Temple and Lehmann bounds for the cubic soft-core Coulomb potential in the s wave

In the continuum in three dimensions, H = −½∇² + V(r) in atomic units, with V(r) = −1/(r³ + 125)^(1/3). Bound the lowest level E with ℓ = 0, using N-term polynomials in r times r e^(−0.25r) or in r² times r e^(−0.025r²) as reduced radial functions. Errors are relative to the binding energy.

Bounds are rounded outwards (lower ones down, upper ones up), and Temple's parameter ρ is rounded down. Errors and the gap come from the printed numbers.

Temple's bound, E ≥ ⟨H⟩ − σ²/(ρ − ⟨H⟩) with σ² = ⟨H²⟩ − ⟨H⟩², follows from (H − E)(H − ρ) ≥ 0. It needs a ρ above ⟨H⟩ and no higher than the rest of this sector's spectrum. Interval arithmetic shows V ≥ −0.05027 − 0.15589728 sech²(0.12r). That Pöschl–Teller potential, a constant plus ½[α²s(s − 1)/sinh²(αr) − α²b(b + 1) sech²(αr)] with α = 0.12, s = 1 and b = 4.18, adds ½[−α²(b − s − 2n)²] to that constant for n nodes. It therefore has its second level at −0.05027 + ½[−(0.12·1.18)²] ≈ −0.06030, so take ρ = −0.061. For reference, node counting gives −0.120867310 < E < −0.120867309. The tables give the N-term Ritz upper bound, that state's variance and Temple bound, and Lehmann's lower bound. Brackets give errors from the middle of the node count's interval.

For u = r e^(−0.25r), Hu/u = 0.25/r − 0.03125 − 1/(125 + r³)^(1/3). ⟨1/r⟩ = 1/4 = 0.25 and ⟨1/(125 + r³)^(1/3)⟩ ≈ 0.147495, so ⟨H⟩ ≈ −0.116245. The square is 0.0625/r² − 0.015625/r + 0.0009765625 − 0.5/(r(125 + r³)^(1/3)) + 0.0625/(125 + r³)^(1/3) + 1/(125 + r³)^(2/3), so ⟨H²⟩ ≈ 0.0078125 − 0.0039063 + 0.0009766 − 0.0212713 + 0.0092185 + 0.0232497 ≈ 0.016080 and σ² ≈ 0.002567. Temple subtracts 0.002567/0.05525 ≈ 0.04646.
With u normalized and ru added, the matrices of 1, H and H² are S ≈ [[1, 6], [6, 48]], H ≈ [[−0.116245, −0.691773], [−0.691773, −4.62924]] and G ≈ [[0.0160797, 0.0734045], [0.0734045, 0.521171]]. From the unrounded entries, Ritz's equation is λ² + 0.158978λ + 0.00496478 ≈ 0. Lehmann's bound, the best Temple bound in the span, is the root below ρ of det(G − ρH − λ(H − ρS)), here λ² − 0.671310λ − 0.0965652 ≈ 0.
N | Ritz | its σ² | its Temple bound | Lehmann
1 | −0.1162 (3.9%) | 0.00257 | −0.163 (35%) | −0.163 (35%)
2 | −0.1162 (3.9%) | 0.002857 | −0.168 (39%) | −0.12177 (0.75%)
3 | −0.1192 (1.4%) | 0.000524 | −0.1283 (6.1%) | −0.12145 (0.48%)
4 | −0.12062 (0.20%) | 0.0000845 | −0.1221 (1.0%) | −0.12141 (0.45%)
6 | −0.120786 (0.067%) | 0.000208 | −0.1243 (2.8%) | −0.12125 (0.32%)
8 | −0.120849 (0.015%) | 0.0000194 | −0.12118 (0.26%) | −0.120922 (0.045%)
At N = 8 (2.5 s), the Ritz state's innermost 1% of probability carries 70% of σ², and its outermost 1% carries 6%.

For u = r e^(−0.025r²), Hu/u = 0.075 − 0.00125r² − 1/(125 + r³)^(1/3). ⟨r²⟩ = 30 and ⟨1/(125 + r³)^(1/3)⟩ ≈ 0.1576236, so ⟨H⟩ ≈ −0.1201236. The square is 0.005625 − 0.0001875r² + 0.0000015625r⁴ − 0.15/(125 + r³)^(1/3) + 0.0025r²/(125 + r³)^(1/3) + 1/(125 + r³)^(2/3), so ⟨H²⟩ ≈ 0.005625000 − 0.005625000 + 0.002343750 − 0.023643540 + 0.010165652 + 0.025640714 ≈ 0.01450658 and σ² ≈ 0.00007690. Temple subtracts 0.00007690/0.05912 ≈ 0.001301.
Adding r²u gives S ≈ [[1, 30], [30, 1500]], H ≈ [[−0.120124, −3.69126], [−3.69126, −137.313]] and G ≈ [[0.0145066, 0.453381], [0.453381, 15.5869]]. From the unrounded entries, Ritz's equation is λ² + 0.1600380λ + 0.004781887 ≈ 0. Lehmann's is λ² + 0.1248023λ + 0.0004166547 ≈ 0.
N | Ritz | its σ² | its Temple bound | Lehmann
1 | −0.12012 (0.62%) | 0.0000769 | −0.12143 (0.47%) | −0.12143 (0.47%)
2 | −0.12028 (0.49%) | 0.0000807 | −0.12165 (0.65%) | −0.12137 (0.42%)
3 | −0.1208379 (0.024%) | 4.03×10⁻⁶ | −0.120906 (0.032%) | −0.120884 (0.014%)
4 | −0.120852 (0.013%) | 3.20×10⁻⁶ | −0.120906 (0.032%) | −0.120884 (0.014%)
6 | −0.12086645 (0.00071%) | 4.48×10⁻⁷ | −0.1208740 (0.0055%) | −0.1208736 (0.0052%)
8 | −0.12086706 (0.00021%) | 2.26×10⁻⁷ | −0.1208709 (0.0030%) | −0.1208708 (0.0029%)
At N = 8 (2.1 s), the Ritz state's innermost 1% of probability carries 22% of σ², and its outermost 1% carries 8%. The node count's ρ = −0.0585 would take Lehmann's bound to −0.1208706 (0.0027%).

With ρ = −0.061, the tables give at best −0.1208708 ≤ E ≤ −0.12086706, a gap of 0.0031%.